An electron in an orthorhombic nanocrystal with 12 facets

In nm, the crystal is cut out by x ≤ 2, y ≤ 2, x + y ≤ 3 and y + z ≤ 4, with their images under all sign changes. Bound the lowest eigenvalue λ of the continuum −∇² with hard walls, and the confinement energy 38.1λ/m meV for an effective mass of m = 0.2 electron masses.

Bounds are rounded outwards (lower ones down, upper ones up). Gaps, percentages and energies in meV come from the printed bounds.

facet | copies | corners | area | distance from (0, 0, 0) | copies×area/distance
x = 2 | 2 | (2, −1, −3), (2, 0, −4), (2, 1, −3), (2, 1, 3), (2, 0, 4), (2, −1, 3) | 14 | 2 | 14
y = 2 | 2 | (−1, 2, −2), (−1, 2, 2), (1, 2, 2), (1, 2, −2) | 8 | 2 | 8
x + y = 3 | 4 | (2, 1, −3), (1, 2, −2), (1, 2, 2), (2, 1, 3) | 5√2 | 3√2/2 | 40/3
y + z = 4 | 4 | (−1, 2, 2), (−2, 1, 3), (−2, 0, 4), (2, 0, 4), (2, 1, 3), (1, 2, 2) | 7√2 | 2√2 | 14

The volume is 56/3 + 32/3 + 20 + 112/3 = 260/3, and a ball of that volume has a lower level (Faber–Krahn), so λ ≥ 1.309. A trial state that is constant on scaled copies of the surface gives λ ≤ π²Σ(area/distance)/(3×volume) ≈ π²×49.333/(3×86.667), at most 1.873.

The section at height z or −z has the area S = 14 for 0 ≤ z ≤ 2, 14 + 4z − 2z² for 2 ≤ z ≤ 3 and 32 − 8z for 3 ≤ z ≤ 4. By Faber–Krahn in the plane it costs at least V = (2.4048255…)²π/S, so the lowest level of −f″ + Vf is a lower bound. With each slab's least V, integrate −f″ + Vf = 1.48f downwards from f(4) = 0:

down to z | largest S | V ≥ | −f′/f
3.75 | 2.000 | 9.08 | 4.61
3.5 | 4.000 | 4.54 | 2.56
3.25 | 6.000 | 3.02 | 1.81
3 | 8.000 | 2.27 | 1.39
2.75 | 9.875 | 1.83 | 1.10
2.5 | 11.50 | 1.57 | 0.878
2.25 | 12.88 | 1.41 | 0.706
2 | 14.00 | 1.29 | 0.559
1.75 | 14.00 | 1.29 | 0.448
1.5 | 14.00 | 1.29 | 0.360
1.25 | 14.00 | 1.29 | 0.287
1 | 14.00 | 1.29 | 0.223
0.75 | 14.00 | 1.29 | 0.166
0.5 | 14.00 | 1.29 | 0.113
0.25 | 14.00 | 1.29 | 0.064
0 | 14.00 | 1.29 | 0.016

With no node and f still growing at the middle, λ ≥ 1.48. Among states even under x → −x, y → −y and z → −z, Liu's Crouzeix–Raviart bound (10094 faces) puts the first two levels above 1.49 and 3.13. Given the second, Lehmann–Goerisch turns each Ritz upper bound into a lower one, here with polynomials on 56 tetrahedra:

degree | functions | lower | upper | gap/upper | time
2 | 71 | 1.550 | 1.603 | 3.3% | 20 ms
3 | 242 | 1.5750 | 1.5774 | 0.15% | 40 ms
4 | 578 | 1.57605 | 1.57646 | 0.026% | 90 ms
6 | 1969 | 1.576256 | 1.576310 | 0.0034% | 0.4 s

With 1.576256 ≤ λ ≤ 1.576310, the energy is 300.276 to 300.288 meV, of which Faber–Krahn proves 83% and the slices 94%. The lowest level that is odd under x → −x lies in [3.5802, 3.5824], by the same method, so it is 381.74 to 382.18 meV higher. The lowest level that is odd under y → −y lies in [3.6631, 3.6657], by the same method, so it is 397.53 to 398.04 meV higher. The lowest level that is odd under z → −z lies in [2.33213, 2.33265], by the same method, so it is 143.98 to 144.10 meV higher.